Temple's inequality for hard-core bosons on a strip of three triangles

The bonds ⟨ij⟩ are 1–2, 1–3, 2–3, 2–4, 3–4, 3–5, 4–5. N bosons, at most one to a site, have H = Σ [V nᵢnⱼ − t(bᵢ†bⱼ + bⱼ†bᵢ)]. Enclose the lowest eigenvalue E₀ for
  (a) N = 2; t = 1; V = −4
  (b) N = 2; t = 2 on 1–2, 4–5, 3 on 1–3, 3–5 and 1 elsewhere; V = −4 on 2–4 and 4 elsewhere
  (c) N = 2; t = 1; V = −2

Bounds on energies and overlaps are rounded outwards (lower ones down, upper ones up). Percentages come from the rounded numbers as printed.

(a) No off-diagonal element is positive, so by Perron–Frobenius some ground state is nonnegative and has every symmetry. Up to the site permutation (1 5)(2 4), the amplitudes (with their weights) are ψ₁ on 11000 (2), ψ₂ on 10100 (2), ψ₃ on 10010 (2), ψ₄ on 10001 (1), ψ₅ on 01100 (2), ψ₆ on 01010 (1). The weight w counts the configurations that share an amplitude. H is symmetric for the squared norm Σ wψ², and ⟨H⟩ = Σ wψ(Hψ)/Σ wψ². On the amplitudes, H acts as
  (Hψ)₁ = −4ψ₁ − ψ₂ − ψ₃ − ψ₅
  (Hψ)₂ = −ψ₁ − 4ψ₂ − ψ₃ − ψ₄ − ψ₅
  (Hψ)₃ = −ψ₁ − ψ₂ − ψ₄ − ψ₅ − ψ₆
  (Hψ)₄ = −2ψ₂ − 2ψ₃
  (Hψ)₅ = −ψ₁ − ψ₂ − ψ₃ − 5ψ₅ − ψ₆
  (Hψ)₆ = −2ψ₃ − 2ψ₅ − 4ψ₆

Delete row and column 5. What is left maps (2, 2, 1, 1, 1) to (−11, −12, −6, −6, −6), so none of its levels is below the smallest entry-by-entry ratio of the second vector to the first (Barta). By interlacing, the second level of these equations is at least β = −6. Then ⟨(H − E₀)(H − β)⟩ ≥ 0 gives E₀ ≥ ⟨H⟩ − σ²/(β − ⟨H⟩), for a state of variance σ² with ⟨H⟩ < β (Temple), while E₀ ≤ ⟨H⟩.

ψ = (2, 3, 2, 1, 4, 3) has Hψ = (−17, −21, −13, −10, −30, −24), and
  ⟨ψ|ψ⟩ = 8 + 18 + 8 + 1 + 32 + 9 = 76
  ⟨ψ|Hψ⟩ = −68 − 126 − 52 − 10 − 240 − 72 = −568
  ⟨Hψ|Hψ⟩ = 578 + 882 + 338 + 100 + 1800 + 576 = 4274
So ⟨H⟩ = −568/76 = −142/19 ≤ −7.4736 and σ² = 4274/76 − (568/76)² ≈ 0.3809. In terms of the three sums, Temple's bound is (β⟨ψ|Hψ⟩ − ⟨Hψ|Hψ⟩)/(β⟨ψ|ψ⟩ − ⟨ψ|Hψ⟩), so E₀ ≥ [−6·(−568) − 4274]/[−6·76 + 568] = −433/56 ≥ −7.7322.

ψ = (8, 9, 6, 4, 13, 11) has Hψ = (−60, −67, −45, −30, −99, −82), and
  ⟨ψ|ψ⟩ = 128 + 162 + 72 + 16 + 338 + 121 = 837
  ⟨ψ|Hψ⟩ = −960 − 1206 − 540 − 120 − 2574 − 902 = −6302
  ⟨Hψ|Hψ⟩ = 7200 + 8978 + 4050 + 900 + 19602 + 6724 = 47454
So ⟨H⟩ = −6302/837 ≤ −7.5292 and σ² = 47454/837 − (6302/837)² ≈ 0.0054. Then E₀ ≥ [−6·(−6302) − 47454]/[−6·837 + 6302] = −4821/640 ≥ −7.5329. This state's squared overlap with the ground state is at least (β − ⟨H⟩)/(β − E₀) (Eckart), and so by the lower bound at least 0.997.

Hence −7.5329 ≤ E₀ ≤ −7.5292, a gap of 0.10% of the trial energy's depth below the best unsymmetrized configuration (at −4). Numerically (uncertified) E₀ ≈ −7.53053, so the lower bound has 64% of the slack.

(b) Now
  (Hψ)₁ = 4ψ₁ − ψ₂ − ψ₃ − 3ψ₅
  (Hψ)₂ = −ψ₁ + 4ψ₂ − ψ₃ − 3ψ₄ − 2ψ₅
  (Hψ)₃ = −ψ₁ − ψ₂ − 2ψ₄ − 3ψ₅ − 2ψ₆
  (Hψ)₄ = −6ψ₂ − 4ψ₃
  (Hψ)₅ = −3ψ₁ − 2ψ₂ − 3ψ₃ + 3ψ₅ − ψ₆
  (Hψ)₆ = −4ψ₃ − 2ψ₅ − 4ψ₆

Delete row and column 3. What is left maps (1, 2, 3, 2, 5) to (−4, −6, −12, −6, −24), so β = −24/5.

ψ = (1, 1, 3, 2, 2, 4) has Hψ = (−6, −10, −20, −18, −12, −32), and
  ⟨ψ|ψ⟩ = 2 + 2 + 18 + 4 + 8 + 16 = 50
  ⟨ψ|Hψ⟩ = −12 − 20 − 120 − 36 − 48 − 128 = −364
  ⟨Hψ|Hψ⟩ = 72 + 200 + 800 + 324 + 288 + 1024 = 2708
So ⟨H⟩ = −364/50 = −7.28 and σ² = 2708/50 − (364/50)² = 1.1616. Then E₀ ≥ [−(24/5)·(−364) − 2708]/[−(24/5)·50 + 364] = −1201/155 ≥ −7.7484.

ψ = (3, 5, 10, 9, 6, 15) has Hψ = (−21, −32, −74, −70, −46, −112), and
  ⟨ψ|ψ⟩ = 18 + 50 + 200 + 81 + 72 + 225 = 646
  ⟨ψ|Hψ⟩ = −126 − 320 − 1480 − 630 − 552 − 1680 = −4788
  ⟨Hψ|Hψ⟩ = 882 + 2048 + 10952 + 4900 + 4232 + 12544 = 35558
So ⟨H⟩ = −4788/646 = −126/17 ≤ −7.4117 and σ² = 35558/646 − (4788/646)² ≈ 0.1091. Then E₀ ≥ [−(24/5)·(−4788) − 35558]/[−(24/5)·646 + 4788] ≥ −7.4536. This state's squared overlap with the ground state is at least 0.984.

Hence −7.4536 ≤ E₀ ≤ −7.4117, a gap of 1.2% of the trial energy's depth below the best unsymmetrized configuration (at −4). Numerically E₀ ≈ −7.4199, so the lower bound has 80% of the slack.

(c) Now
  (Hψ)₁ = −2ψ₁ − ψ₂ − ψ₃ − ψ₅
  (Hψ)₂ = −ψ₁ − 2ψ₂ − ψ₃ − ψ₄ − ψ₅
  (Hψ)₃ = −ψ₁ − ψ₂ − ψ₄ − ψ₅ − ψ₆
  (Hψ)₄ = −2ψ₂ − 2ψ₃
  (Hψ)₅ = −ψ₁ − ψ₂ − ψ₃ − 3ψ₅ − ψ₆
  (Hψ)₆ = −2ψ₃ − 2ψ₅ − 2ψ₆

Delete row and column 5. What is left maps (4, 5, 4, 4, 4) to (−17, −22, −17, −18, −16), so β = −9/2.

ψ = (2, 2, 2, 1, 3, 3) has Hψ = (−11, −12, −11, −8, −18, −16), and
  ⟨ψ|ψ⟩ = 8 + 8 + 8 + 1 + 18 + 9 = 52
  ⟨ψ|Hψ⟩ = −44 − 48 − 44 − 8 − 108 − 48 = −300
  ⟨Hψ|Hψ⟩ = 242 + 288 + 242 + 64 + 648 + 256 = 1740
So ⟨H⟩ = −300/52 = −75/13 ≤ −5.7692 and σ² = 1740/52 − (300/52)² ≈ 0.1775. Then E₀ ≥ [−(9/2)·(−300) − 1740]/[−(9/2)·52 + 300] = −65/11 ≥ −5.9091.

ψ = (8, 9, 8, 6, 13, 11) has Hψ = (−46, −53, −47, −34, −75, −64), and
  ⟨ψ|ψ⟩ = 128 + 162 + 128 + 36 + 338 + 121 = 913
  ⟨ψ|Hψ⟩ = −736 − 954 − 752 − 204 − 1950 − 704 = −5300
  ⟨Hψ|Hψ⟩ = 4232 + 5618 + 4418 + 1156 + 11250 + 4096 = 30770
So ⟨H⟩ = −5300/913 ≤ −5.8050 and σ² = 30770/913 − (5300/913)² ≈ 0.0036. Then E₀ ≥ [−(9/2)·(−5300) − 30770]/[−(9/2)·913 + 5300] ≥ −5.8079. This state's squared overlap with the ground state is at least 0.997.

Hence −5.8079 ≤ E₀ ≤ −5.8050, a gap of 0.076% of the trial energy's depth below the best unsymmetrized configuration (at −2). Numerically E₀ ≈ −5.80564, so the lower bound has 78% of the slack.